A nuclear rotor with a frozen quasiparticle at spin 25/2: bounds from sums of squares

A rigid core with rotational constants a_k = 3, 1, 6 carries a fixed angular momentum j = (0, 0, 13/2). Its energy is Σ a_k (S_k − j_k)², less the constant 253.5. On the 26 states of S = 25/2, with [S_x, S_y] = iS_z,
H = 3 S_x² + S_y² + 6 S_z² − 78 S_z.
Bound the lowest eigenvalue E.

Bounds are rounded outwards (lower ones down, upper ones up). Gaps and percentages come from the printed numbers, unless stated otherwise.

A coherent state along the unit vector n has ⟨S_x²⟩ = 150 n_x² + 6.25, so ⟨H⟩ = 450 n_x² + 150 n_y² + 900 n_z² − 975 n_z + 62.5. At n = (0, √0.5775, 0.65), E ≤ −104.375. At the unrounded minimum the curvatures of ⟨H⟩/S are 48.00 and 69.30, so harmonic fluctuations would lower its −104.3750 by (√69.30 − √48.00)²/4, to −104.8625 (uncertified). With m the projection on the unrounded best n, the states m = 23/2 and 21/2 lie 58.6 and 117 above m = 25/2, and |⟨25/2|H|21/2⟩| ≈ 7.69. Mixing m ≥ 21/2 gives E ≤ −104.9014, m ≥ 17/2 gives E ≤ −104.9423 and m ≥ 9/2 gives E ≤ −104.9432.

Berezin–Lieb. H is an integral over coherent-state projectors, which resolve the identity, of a function found by S_x → 13.5 n_x and S_x² → 13.5·14 n_x² − 6.75. So E is at least that function's minimum on the sphere. The function is 567 n_x² + 189 n_y² + 1134 n_z² − 1053 n_z − 67.5. Adding −189 (n² − 1) and completing squares, E ≥ −67.5 + 189 − 526.5²/945 ≥ −171.836.

Real squares. Adding −1 times the Casimir S_x² + S_y² + S_z² = 168.75 gives H − 168.75 = 2 S_x² + 5 S_z² − 78 S_z. Completing each square, E ≥ 168.75 − 39²/5 ≥ −135.450. Equality would need the sharp values S_x = 0 and S_z = 7.8, against ΔS_x ΔS_y ≥ |⟨S_z⟩|/2 = 3.9.

Complex squares are positive too, and bring in the commutators:
A = 2.0025 S_x + 0.07 iS_y, A†A = 4.01000625 S_x² + 0.0049 S_y² − 0.140175 S_z,
B = 5.0025 S_z − 38.965, B†B = 25.02500625 S_z² − 389.844825 S_z + 1518.271225.
With −0.9975 times the Casimir,
H − 168.328125 = 2.0025 S_x² + 0.0025 S_y² + 5.0025 S_z² − 78 S_z = A†A/2.0025 + B†B/5.0025 + r S_y² − 38.965²/5.0025,
where r = 0.0025 − 0.07²/2.0025 ≈ 5.3×10⁻⁵ > 0. So E ≥ 168.328125 − 38.965²/5.0025 ≥ −135.175.

Diagonalization gives E ≤ −104.94337, which is about 0.568 below the best coherent state's −104.3750. Gaps are shares of that 0.568. The ground state's unrounded moments give ⟨A†A/2.0025⟩ ≈ 15, ⟨B†B/5.0025⟩ ≈ 15 and ⟨r S_y²⟩ ≈ 0.0049. The harmonic estimate is too high by 14%. The best sums of squares of polynomials of degree d in the spin give these bounds, beside the (uncertified) moments of their dual solutions. Each row has its own certificate, which isn't printed, so d = 1 can beat the rounded squares above.
d | operators | E ≥ | gap | ⟨S_x²⟩ | ⟨S_y²⟩ | ⟨S_z²⟩ | ⟨S_z⟩ | time
1 | 4 | −135.16837 | 5321% | 0.14 | 107.95 | 60.66 | 7.79 | 20 ms
2 | 9 | −105.04793 | 18% | 7.48 | 92.97 | 68.30 | 8.08 | 60 ms
3 | 16 | −104.94937 | 1.1% | 7.69 | 93.10 | 67.96 | 8.06 | 0.2 s
4 | 25 | −104.94352 | 0.026% | 7.66 | 93.10 | 67.99 | 8.06 | 0.4 s
exact | – | −104.94338 | – | 7.65 | 93.10 | 67.99 | 8.06 | –

For other spins, with the linear terms multiplied by S/12.5, the energy, that scale and each method's gap are below. The row S = 25/2 uses the figures above, and the others unrounded ones.
S | E ≤ | scale | Berezin–Lieb | real squares | d = 1 | d = 2
3 | 1.220 | 0.254 | 7406% | 2656% | 2576% | 0.43%
6 | −13.789 | 0.330 | 10343% | 4334% | 4258% | 57%
25/2 | −104.943 | 0.568 | 11777% | 5371% | 5321% | 18%
25 | −505.395 | 1.26 | 10250% | 4862% | 4839% | 3.7%
50 | −2194.014 | 2.65 | 9599% | 4647% | 4636% | 1.0%